Temple and Schur bounds for Ni₄Fe₂ as an open chain of 6

Sites 1, 3, 4, 6 are Ni²⁺ (s = 1); sites 2, 5 are Fe³⁺ (s = 5/2). H = Σ J Sᵢ·Sⱼ over 5 bonds (model values, cm⁻¹):
J = 34 on 1–2
J = 30 on 2–3, 4–5
J = 20 on 5–6
J = 4 on 3–4
Bound E(S), the lowest energy of total spin S, and find the ground state's spin.

Bounds are rounded outwards (lower ones down, upper ones up), and the squared elements w and the terms of Schur's sum are rounded up. Errors and differences come from the printed numbers.

With S(…) summing spins, H is H₀ = 30 S(1,3)·S₂ + 30 S₄·S₅ + 20 S(4,5)·S₆ plus V = 4 S₁·S₂ + 4 S₃·S₄ − 20 S₄·S₆. If S(1,3), S(1,2,3), S(4,5) and S(4,5,6) have spins a, b, c and d, H₀ has Kambe's levels ε = −15 a(a+1) + 15 b(b+1) + 5 c(c+1) + 10 d(d+1) − 312.5. Piece by piece,
  4 S₁·S₂ ≥ −4×1×(5/2 + 1) = −14
  4 S₃·S₄ ≥ −4×1×(1 + 1) = −8
  −20 S₄·S₆ ≥ −20×1×1 = −20
So V ≥ −14 − 8 − 20 = −42.

By Weyl, a sector's nth level is at least its nth ε − 42; ρ is this bound for n = 2. Its first Kambe state has ⟨H⟩ = η ≥ E, where each bond of V adds J × projection factors × the dot product of the groups it joins. V's squared elements w to other states follow from 6j symbols, and only nonzero ones are listed. Temple gives E ≥ η − Σw/(ρ − η) if η < ρ. The Schur complement gives E ≥ L if L < ρ and Σ w/(ε − 42 − L) ≤ η − L.

S = 0, 19 multiplets: (a, b, c, d) = (2, 1/2, 3/2, 1/2) at ε = −365, (2, 3/2, 3/2, 3/2) at −290, (2, 3/2, 5/2, 3/2) at −265, (1, 3/2, 3/2, 3/2) at −230, …
  η = −365 + 4×(1/2)×(−7) + 4×(−2/3)×(−2/3)×(−3/4) − 20×(−2/5)×(−5/2) = −1201/3, between −400.3334 and −400.3333, and ρ = −332.
  To (2, 3/2, 3/2, 3/2) at −290: w = 4²×7/45 < 2.489
  To (2, 3/2, 5/2, 3/2) at −265: w = 4²×49/60 < 13.07
  To (1, 3/2, 3/2, 3/2) at −230: w = 4²×1/15 < 1.067
  To (1, 3/2, 5/2, 3/2) at −205: w = 4²×7/20 = 5.6
  Temple: E ≥ −400.3334 − 22.226/68.3333 ≥ −400.659.
  Schur: L = −400.555 works, as 2.489/68.555 + 13.07/93.555 + 1.067/128.555 + 5.6/153.555 ≤ 0.0364 + 0.1398 + 0.0083 + 0.0365 = 0.221 ≤ 0.2216.

S = 1, 51 multiplets: (a, b, c, d) = (2, 1/2, 3/2, 1/2) at ε = −365, (2, 1/2, 3/2, 3/2) at −335, (2, 3/2, 3/2, 1/2) at −320, (2, 1/2, 5/2, 3/2) at −310, …
  η = −365 + 4×(1/2)×(−7) + 4×(−2/3)×(−2/3)×(1/4) − 20×(−2/5)×(−5/2) = −3587/9, between −398.5556 and −398.5555, and ρ = −377.
  To (2, 1/2, 3/2, 3/2) at −335: w = 4²×16/405 < 0.6321
  To (2, 3/2, 3/2, 1/2) at −320: w = 4²×14/81 < 2.766
  To (2, 1/2, 5/2, 3/2) at −310: w = 4²×28/135 < 3.319
  To (2, 3/2, 3/2, 3/2) at −290: w = 4²×7/81 < 1.383
  To (2, 3/2, 5/2, 3/2) at −265: w = 4²×49/108 < 7.26
  To (1, 3/2, 3/2, 1/2) at −260: w = 4²×2/27 < 1.186
  To (1, 3/2, 3/2, 3/2) at −230: w = 4²×1/27 < 0.5926
  To (1, 3/2, 5/2, 3/2) at −205: w = 4²×7/36 < 3.112
  Temple: E ≥ −398.5556 − 20.2507/21.5555 ≥ −399.496.
  Schur: L = −398.868 works, as 0.6321/21.868 + 2.766/36.868 + 3.319/46.868 + 1.383/66.868 + 7.26/91.868 + 1.186/96.868 + 0.5926/126.868 + 3.112/151.868 ≤ 0.029 + 0.0751 + 0.0709 + 0.0207 + 0.0791 + 0.0123 + 0.0047 + 0.0205 = 0.3123 ≤ 0.3124.

Diagonalization certifies −400.526339 ≤ E(0) ≤ −400.526338. Errors from that upper end, relative to η − E ≈ −400.3333 + 400.526338 = 0.193038, with Schur and Ritz keeping the lowest Kambe states exactly:
  Weyl: ≥ −407 (3354%)
  Temple: ≥ −400.659 (69%)
  1 state: ≥ −400.555 (15%), ≤ −400.3333 (100%)
  2 states: ≥ −400.580 (28%), ≤ −400.360 (86%)
  3 states: ≥ −400.5337 (3.8%), ≤ −400.480 (24%)
  5 states: ≥ −400.526343 (<0.01%), ≤ −400.526280 (0.030%)
Schur's bound holds at every size, but need not rise with it.
Second-order perturbation theory, −400.3333 − 2.489/75 − 13.07/100 − 1.067/135 − 5.6/160 ≈ −400.540, is too low by 7.1% of η − E.

For other spins Weyl gives E(2) ≥ −377 from (2, 1/2, 3/2, 3/2), E(3) ≥ −332 from (2, 3/2, 3/2, 3/2), E(4) ≥ −282 from (2, 3/2, 3/2, 5/2), and no less for the rest. So S = 0 is lowest, by between −398.868 + 400.526338 = 1.658338 and −398.5555 + 400.526339 = 1.970839 cm⁻¹.